Weighted clusters for the spin-1/2 ring-exchange model on the square lattice, K = 0.5

Spins 1/2 sit on the infinite square lattice. Its 2D cell has one site (A), and A(1,0) is A shifted by (1,0) cells. Each cell's two bonds are equivalent, with J = 1: A–A(1,0), A–A(0,1).
H = Σ J Sᵢ·Sⱼ + K Σ R counts each bond once, with K = 0.5 and ħ = 1. Each cell has a term R on the ring A–A(0,1)–A(1,1)–A(1,0). It is the cyclic permutation of the four spins plus its inverse. Bound the ground-state energy per site, e.

Bounds are rounded outwards (lower ones down, upper ones up), and a tiny safety margin can shift even round values. Unless stated otherwise, gaps and percentages come from the printed numbers.

Let c be the mean of ⟨S·S⟩ over the bonds and r that of ⟨R⟩ over the rings. Then e = 2c + 0.5 r. One bond has S·S = −3/4, 1/4 at total spin 0, 1, with levels −0.75, 0.25. R lies between −2 and 2. Term by term, e ≥ −2 × 0.75 − 1 = −2.5000.

Any state bounds e from above. These repeat a unit along the given cell vectors, perhaps with commuting or disjoint gates on top, so that interval arithmetic can evaluate them on the infinite lattice.
optimized unit | repeated by | e ≤
two unentangled spins | (1,1) (1,−1) | −0.5 + 10⁻⁶
one 16-site cluster | (4,0) (1,4) | −0.7017
one 12-site cluster joined by three 4-site gates | (4,0) (1,3) | −0.7578

For Anderson's cluster bound, spread one cell's total couplings, 2 for c and 0.5 for r, over the matching terms in a cluster, to make an operator W. Averaged over its symmetry copies, ⟨W⟩ = e in the ground state, so e ≥ λ for its lowest eigenvalue λ. The weights can be tuned, and other terms added with weights that cancel over equivalent places, since neither changes that average. These are six of 36 clusters tried with tuned weights, each the best trade-off of bound and simplicity in its size range, except V, picked as a weaker contrast:
I, a bond with four of its six neighbours: A, A(1,0), A(0,1), A(0,−1), A(1,1), A(1,−1)
II, a square with four of its eight neighbours: A, A(1,0), A(1,1), A(0,1), A(−1,0), A(1,2), A(−1,1), A(0,2)
III, A with its four neighbours and six further sites: A, A(−1,0), A(1,0), A(0,1), A(0,−1), A(−1,1), A(−1,−1), A(1,1), A(1,−1), A(0,2), A(0,−2)
IV, a square with its eight neighbours and one further site: A, A(1,0), A(1,1), A(0,1), A(−1,1), A(0,2), A(−1,2), A(−1,0), A(1,2), A(0,−1), A(2,1), A(2,0), A(1,−1)
V, A with its four neighbours and eight further sites: A, A(1,0), A(−1,0), A(0,1), A(0,−1), A(1,1), A(1,−1), A(−1,1), A(−1,−1), A(2,0), A(−2,0), A(0,2), A(0,−2)
VI, a square with its eight neighbours and four further sites: A, A(1,0), A(1,1), A(0,1), A(−1,0), A(0,−1), A(2,0), A(1,−1), A(−1,1), A(0,2), A(2,1), A(1,2), A(−1,−1), A(2,−1), A(−1,2), A(2,2)

The table has certified lower bounds on e, with the number of free weights in brackets. The gap is from a row's best bound to the best trial state's energy, relative to 0.8828, that state's depth below the infinite-temperature energy 0.125.
cluster | sites | bonds | equal weights | tuned weights | added pair terms | added four-site terms | gap | seconds
I | 6 | 7 | −1.3251 | −1.3009 (2) | none free | −1.3001 (3) | 61% | <0.1
II | 8 | 10 | −1.2066 | −1.1332 (5) | −1.0739 (12) | −1.0042 (74) | 28% | 0.2
III | 11 | 14 | −1.0927 | −1.0206 (4) | −1.0158 (12) | −0.9656 (115) | 24% | 6
IV | 13 | 18 | −1.0604 | −0.9781 (11) | −0.9629 (38) | not run | 23% | 3
V | 13 | 16 | −1.0748 | −1.0174 (2) | −1.0093 (8) | −0.9533 (85) | 22% | 15
VI | 16 | 24 | −1.0518 | −0.9364 (5) | −0.9289 (14) | not run | 19% | 22
On VI, tuned weights close 39% of the gap from −1.0518 and added pair terms 2.6%.

Number the sites of VI from 1 to 16. Each row's terms share its weight evenly.
for | terms | equal weight | mean in a ground state of that W | tuned weight
c | 1–2, 1–4, 2–3, 3–4 | 1/3 | −0.188 | 0.78
c | 1–5, 1–6, 2–7, 2–8, 3–11, 3–12, 4–9, 4–10 | 2/3 | −0.125 | 0.8
c | 5–9, 6–8, 7–11, 10–12 | 1/3 | −0.173 | 0.19
c | 5–13, 6–13, 7–14, 8–14, 9–15, 10–15, 11–16, 12–16 | 2/3 | −0.324 | 0.23
r | 1–4–3–2 | 1/18 | −0.398 | 0.11
r | 2–3–11–7, 4–10–12–3, 5–9–4–1, 6–1–2–8 | 2/9 | −0.980 | 0.28
r | 3–12–16–11, 8–2–7–14, 9–15–10–4, 13–5–1–6 | 2/9 | −1.765 | 0.11
Equal weights let r be −1.765 on 3–12–16–11 but −0.398 on the equivalent 1–4–3–2. Tuning gives these two terms the weights 0.028 and 0.11, and both means become −1.125 in a mixture of the tuned W's lowest states. For total Sᶻ = 0, 1, 2, 3, 4, W's lowest levels are −0.9367, −0.9311, −0.9214, −0.8755, −0.8374, and no other sector goes below the least of them. With these rounded weights, interval Cholesky factorization proves W ≥ −0.9368, so e ≥ −0.9368. The table's −0.9364 comes from a separate certificate, with the weights tuned to seven decimals.

That optimum still tells apart operators that the lattice makes equivalent. Added terms equalize the sets (a), (b) and (c) in turn, each the best of up to four tried, using four of the nine further free weights.
set | added terms | mean just before its turn | weight
(a) | S·S on 1–11, 1–12, 2–9, 2–10, 3–5, 3–6, 4–7, 4–8 | −0.028 | 0.092
(a) | S·S on 1–14, 1–15, 2–13, 2–16, 3–14, 3–15, 4–13, 4–16 | −0.029 | 0.058
(a) | S·S on 5–8, 5–10, 6–7, 6–9, 7–12, 8–11, 9–12, 10–11 | −0.086 | −0.15
(b) | S·S on 1–7, 1–10, 2–5, 2–12, 3–8, 3–9, 4–6, 4–11 | −0.036 | 0.057
(b) | S·S on 5–15, 6–14, 7–16, 8–13, 9–13, 10–16, 11–14, 12–15 | −0.103 | −0.057
(c) | S·S on 5–7, 6–10, 8–12, 9–11 | −0.008 | 0.025
(c) | S·S on 13–14, 13–15, 14–16, 15–16 | −0.096 | −0.025
The seven earlier weights are now 0.759, 0.874, 0.169, 0.198, 0.107, 0.26, 0.133. With this rounding, W ≥ −0.9292, so e ≥ −0.9292, a gain of 0.0076. With unrounded weights, the three steps bring 61%, 19% and 20% of the gain. The table's −0.9289 comes from a separate certificate, with all 14 free weights tuned to seven decimals.

The best lower bound is the table's entry for VI with added pair terms, whose certificate isn't printed. So −0.9289 ≤ e ≤ −0.7578, which is 0.2578 to 0.4289 below the unentangled state's −0.5. Diagonalizing 18 sites with periods (3,3) (3,−3) gives an uncertified −0.8815.
uncertified mean | optimum of cluster VI | best trial state | difference × coefficient in e
c | −0.1886 | −0.1874 | 0.0024
r | −1.1031 | −0.7659 | 0.1686
The last column adds up to 0.1710, which differs from cluster VI's gap of 0.1711 owing to rounding.

Retuning cluster IV, without added terms, at other values of K gives these bounds, beside its uncertified means:
K | e ≥ | c | r
−0.1 | −0.7684 | −0.35 | 0.59
0.1 | −0.6893 | −0.35 | 0.12
0.3 | −0.7643 | −0.24 | −0.93
0.7 | −1.2167 | −0.18 | −1.22
0.9 | −1.4636 | −0.17 | −1.25
1.3 | −1.9670 | −0.16 | −1.27
Used as a trial state at another K, the original ground state has energy e + (r)(K − 0.5), which can't be below that row's bound. Since e ≤ −0.7578, K = 1.3 gives r ≥ (−1.9670 + 0.7578)/0.8 ≥ −1.512 and K = 0.1 gives r ≤ (−0.6893 + 0.7578)/(−0.4) ≤ −0.171.